Weighted clusters for the spin-1 Heisenberg model on the frustrated bilayer square lattice, J = (1, 1, 1)

Spins 1 sit on the infinite frustrated bilayer square lattice. Its 2D cell has two sites (A1, A2), and A1(1,0) is A1 shifted by (1,0) cells. Each cell's nine bonds form three symmetry classes:
class 1, J₁ = 1: A1–A1(1,0), A1–A1(0,1), A2–A2(1,0), A2–A2(0,1) (in a layer, making separate nets)
class 2, J₂ = 1: A1–A2 (rungs, making dimers)
class 3, J₃ = 1: A1–A2(1,0), A1–A2(−1,0), A1–A2(0,1), A1–A2(0,−1) (diagonals between the layers, making separate nets)
H = Σ J Sᵢ·Sⱼ counts each bond once, with ħ = 1. Bound the ground-state energy per site, e.

Bounds are rounded outwards (lower ones down, upper ones up), and a tiny safety margin can shift even round values. Gaps and percentages come from the printed numbers.

Let c₁, c₂, c₃ be the means of ⟨S·S⟩ over each class. Then e = 2c₁ + 0.5 c₂ + 2c₃. Adding angular momenta shows 4c₁ + 4c₃ ≥ −9 on an eight-arm star and 2c₁ + 2c₂ + 2c₃ ≥ −4 on a tetrahedron (A1, A2, A1(1,0), A2(1,0)). Multiplying by 0.375 and 0.25 and summing gives e ≥ −4.3750.

Any state bounds e from above. These repeat a unit along the given cell vectors, perhaps with commuting or disjoint gates on top, so that interval arithmetic can evaluate them on the infinite lattice.
optimized unit | repeated by | e ≤
four unentangled spins | (1,1) (1,−1) | −3.5 + 10⁻⁶
four spins with 18 commuting gates exp(−iθSᶻSᶻ), one a bond, in local axes | (1,1) (1,−1) | −3.7576
two 10-site clusters | (3,−1) (1,3) | −3.6407
two 10-site clusters joined by six 3-site and one 2-site gate | (3,−1) (1,3) | −3.6967

For Anderson's cluster bound, spread one cell's total couplings, 4 for c₁, 1 for c₂ and 4 for c₃, over the matching terms in a cluster, to make an operator W. Averaged over its symmetry copies, ⟨W⟩ = 2e in the ground state, so e ≥ λ/2 for its lowest eigenvalue λ. The weights can be tuned, and other terms added with weights that cancel over equivalent places, since neither changes that average. These are six of 41 clusters tried with tuned weights, each the best trade-off of bound and simplicity in its size range, except V, picked as a weaker contrast:
I, a triangle with one of its 13 neighbours: A1, A2, A2(1,0), A1(2,0)
II, a triangle with two of its 13 neighbours: A1, A2, A2(1,0), A2(0,1), A2(0,−1)
III, a triangle with four of its 13 neighbours: A1, A2, A2(1,0), A2(0,1), A2(0,−1), A1(0,1), A1(0,−1)
IV, a triangle with five of its 13 neighbours: A1, A2, A2(1,0), A2(0,1), A2(0,−1), A1(0,1), A1(0,−1), A1(−1,0)
V, a class-1 square with four of its 20 neighbours: A1, A1(1,0), A1(1,1), A1(0,1), A2, A2(1,0), A2(0,1), A2(1,1)
VI, a class-2 bond with its eight neighbours: A1, A2, A1(1,0), A1(−1,0), A1(0,1), A1(0,−1), A2(1,0), A2(−1,0), A2(0,1), A2(0,−1)

The table has certified lower bounds on e, with the number of free weights in brackets. The gap is from a row's best bound to the best trial state's energy, relative to that energy's magnitude, 3.7576.
cluster | sites | bonds by class | equal weights | tuned weights | added pair terms | added four-site terms | gap | seconds
I | 4 | 1+1+2 | −5.0237 | −5.0207 (1) | −5.0207 (2) | none free | 34% | <0.1
II | 5 | 3+1+3 | −4.8334 | −4.8334 (2) | −4.8334 (4) | −4.8334 (5) | 29% | 0.1
III | 7 | 5+3+5 | −4.3001 | −4.3001 (5) | −4.3001 (12) | −4.3001 (21) | 14% | 0.1
IV | 8 | 6+3+6 | −4.1667 | −4.1667 (3) | −4.1667 (8) | −4.1667 (18) | 11% | 0.4
V | 8 | 8+4+8 | −4.5001 | none free | none free | none free | 20% | 0.1
VI | 10 | 8+5+8 | −4.0001 | −4.0001 (1) | −4.0001 (2) | not run | 6.5% | 2
The 7 sites of III beat the 8 of V by 0.2.

Number the sites of VI from 1 to 10. Equal weights put 0.5 for c₁ on 1–3, 1–4, 1–5, 1–6, 2–7, 2–8, 2–9, 2–10; 0.2 for c₂ on 1–2, 3–7, 4–8, 5–9, 6–10; 0.5 for c₃ on 1–7, 1–8, 1–9, 1–10, 2–3, 2–4, 2–5, 2–6. For total Sᶻ = 4, 5, 6, 7, 8, W's lowest levels are −8.0000, −8.0000, −8.0000, −4.5000, −0.5000, and no other sector goes below the least of them. Interval Cholesky factorization proves W ≥ −8.0001, so e ≥ −4.0001.

So −4.0001 ≤ e ≤ −3.7576, which is 0.2576 to 0.5001 below the unentangled state's −3.5. Diagonalizing 12 sites with periods (2,−2) (1,2) gives an uncertified −2.0000, which the upper bound rules out for the infinite lattice.
uncertified mean | optimum of cluster VI | best trial state | difference × coefficient in e
c₁ | −1.1250 | −1.0644 | 0.1212
c₂ | 1.0000 | 1.0000 | 0.0000
c₃ | −1.1250 | −1.0644 | 0.1212
The last column adds up to 0.2424, which differs from cluster VI's gap of 0.2425 owing to rounding.

Retuning cluster IV, without added terms, at other values of J₃ gives these bounds, beside its uncertified means:
J₃ | e ≥ | c₁ | c₂ | c₃
0.25 | −2.6864 | −1.32 | −0.21 | 0.12
0.5 | −3.0622 | −1.26 | 0.92 | −1.00
0.75 | −3.5951 | −1.21 | 0.99 | −1.11
1.25 | −4.7583 | −1.13 | 0.99 | −1.20
1.5 | −5.3623 | −1.10 | 0.98 | −1.22
2 | −6.5938 | −1.05 | 0.95 | −1.24
Used as a trial state at another J₃, the original ground state has energy e + (2c₃)(J₃ − 1), which can't be below that row's bound. Since e ≤ −3.7576, J₃ = 2 gives c₃ ≥ (−6.5938 + 3.7576)/2 ≥ −1.419 and J₃ = 0.25 gives c₃ ≤ (−2.6864 + 3.7576)/(−1.5) ≤ −0.714.